Beyond T2 with three-electron density matrices: cyclic CH₄N₂, (6e, 6o)

The model geometry is C2, with these bond lengths in Å: each C–N 1.43; N1–N2 1.46; C–H1, C–H2 1.09; N1–H3, N2–H4 1.02. Angles: H1–C–N1 115°, H2–C–N1 120°, H3–N1–C 110°. Dihedrals: N2–C–N1–H3 −97°, H1–C–N1–N2 about −112°, H2–C–N1–N2 about 104°. H is the Coulomb Hamiltonian of 6 electrons in the 6 natural orbitals of a ¹A CASSCF/cc-pVDZ solution, with 9 inner orbitals (5 a, 4 b) kept full. This finite model is defined by its integrals in double precision, and its lower bounds say nothing about the continuum.

Orbitals (C2 labels; main atomic weights):
1 (b): σ(N–H); N 2p 54%, H3/H4 1s 34%
2 (a): σ(N–H); N 2p 55%, H3/H4 1s 39%
3 (a): σ(N1–N2); N 2p 97%
4 (b): σ*(N1–N2); N 2p 84%, N 2s 12%
5 (a): σ*(N–H); H3/H4 1s 53%, N 2p 30%
6 (b): σ*(N–H); H3/H4 1s 60%, N 2p 25%

The determinant Φ with occupations |222000⟩ lies at −149.0185 hartree. E is H's lowest singlet eigenvalue, in millihartree (mEh) from there, and −E will be called the correlation energy. How much of the gap that the two-electron conditions leave do the four three-electron conditions close, and which of them matter?

Energy bounds are rounded outwards (lower ones down, upper ones up). The gaps and percentages that follow come from the printed numbers.

⟨H⟩ is linear in the one- and two-electron density matrices (the moments), so its minimum under conditions that every state obeys is a lower bound, here certified in interval arithmetic. The minimizing moments are called the optimum. With annihilators a, occupations n = a†a and their total N, ⟨B†B⟩ ≥ 0 for any linear combination B of monomials aa (D), a†a† (Q) or a†a (G). For aaa (T1) or a†aa (T2), the three-electron terms cancel in ⟨B†B + BB†⟩ ≥ 0. The moments are spin-invariant, and obey the sum rules ⟨X(N − 6)⟩ = ⟨XS_z⟩ = 0 for X = 1 or a†a.

Full CI (92 ¹A functions) gives a state Ψ with the leading weights |222000⟩ 0.960, |220200⟩ 0.016, |112011⟩ 0.0085, |121110⟩ 0.0028, |202020⟩ 0.0027, |202002⟩ 0.0022. Ψ proves E ≤ −75.3676 and is numerically exact, so a lower bound's gap to that is its own slack. With two-electron moments alone:
conditions | E ≥ | gap | gap over −E | seconds
DQG | −79.13 | 3.7624 | 5.0% | 0.08
DQG+T1 | −76.055 | 0.6874 | 0.91% | 0.1
DQG+T1+T2 | −75.4847 | 0.1171 | 0.16% | 0.7

T1 and T2 each ask only that a sum of two squares be positive. With three-electron moments as further unknowns, each square can be held positive alone: ⟨B†B⟩ ≥ 0 for B of type aaa (D3) and a†a†a† (Q3), which add up to T1, and a†aa (E3) and a†a†a (F3), which add up to T2. The sum rules, now also with X = a†a†aa, tie the 20 electron triples to the 15 pairs. The unknowns grow from 201 to 1,571, and the new conditions are matrices of these sizes, by spatial symmetry.
operators | a | b
D3, Q3, spin 1/2 | 35 | 35
D3, Q3, spin 3/2 | 10 | 10
E3, F3, spin 1/2 | 108 | 108
E3, F3, spin 3/2 | 45 | 45

Each line below adds some of them to DQG+T1+T2. An eigenvalue is the least value of a condition's mean square over B with coefficients of norm 1, and the last column has those below −10⁻⁵ of the conditions left out, at the optimum found. That optimum is uncertified. Its three-electron moments do not enter ⟨H⟩ and need not be unique, so one violated inequality can sometimes be mended at no cost, even where the whole condition cannot.
added | E ≥ | gap over −E | share of the DQG+T1+T2 gap closed | seconds | eigenvalues
D3 and Q3 | −75.4844 | 0.15% | 0.3% | 4.0 | E3 −0.00092, F3 −0.00097
E3 | −75.3707 | 0.0041% | 97% | 5.0 | Q3 −0.00014, F3 −0.00016
F3 | −75.3704 | 0.0037% | 98% | 6.4 | D3 −0.00013, E3 −0.00018
E3 and F3 | −75.3683 | 0.00093% | 99.4% | 6.3 | –
all four | −75.3683 | 0.00093% | 99.4% | 7.9 | –

With D3 and Q3, the optimum violates F3, for example on orbitals 1, 2 [σ(N–H)] and 5 [σ*(N–H)]. Take B₁ = a†₂↑a†₅↑a₁↓ and B₂ = a†₁↑a†₂↑a₅↓.
rounded mean of | Ψ | optimum
B₁†B₁ = n₁↓(1−n₂↑)(1−n₅↑) = n₁↓ − n₁↓n₂↑ − n₁↓n₅↑ + n₁↓n₂↑n₅↑ | 0.00375 | 0.00379
B₂†B₂ = (1−n₁↑)(1−n₂↑)n₅↓ | 0.00010 | 0.00006
B₁†B₂ = (1−n₂↑)a†₁↑a†₁↓a₅↓a₅↑ | −0.00056 | −0.00064
In the last column the cross term's size exceeds the Cauchy–Schwarz limit √(0.00379×0.00006) = 0.00048. For B = B₁ + 5B₂, ⟨B†B⟩ = 0.00379 + 25×0.00006 − 10×0.00064 = −0.00111, against 0.00065 in Ψ. T2 lets this pass, because the optimum's ⟨BB†⟩ is about 24, which makes up for it. Imposing this 2×2 block alone gains next to nothing.

The optima can be compared with Ψ. In this selection, n with no arrow counts both spins, and S is an orbital's spin.
rounded mean of | Ψ | all four | DQG+T1+T2 | DQG
n₁ | 1.980 | 1.980 | 1.980 | 1.978
n₂ | 1.978 | 1.978 | 1.978 | 1.976
n₃ | 1.961 | 1.961 | 1.961 | 1.959
n₄ | 0.039 | 0.039 | 0.039 | 0.041
n₅ | 0.022 | 0.022 | 0.022 | 0.023
n₆ | 0.021 | 0.021 | 0.021 | 0.023
a†₄↑a†₄↓a₃↓a₃↑ | −0.126 | −0.126 | −0.126 | −0.130
a†₅↑a†₅↓a₂↓a₂↑ | −0.052 | −0.052 | −0.052 | −0.055
a†₆↑a†₆↓a₂↓a₂↑ | −0.048 | −0.048 | −0.048 | −0.051
S₁·S₂ | −0.007 | −0.007 | −0.007 | −0.006
S₅·S₆ | −0.007 | −0.007 | −0.007 | −0.006

So −75.3683 ≤ E ≤ −75.3676. The three-electron conditions divide the gap by about 0.1171/0.0007 = 167, for 11 times the run time.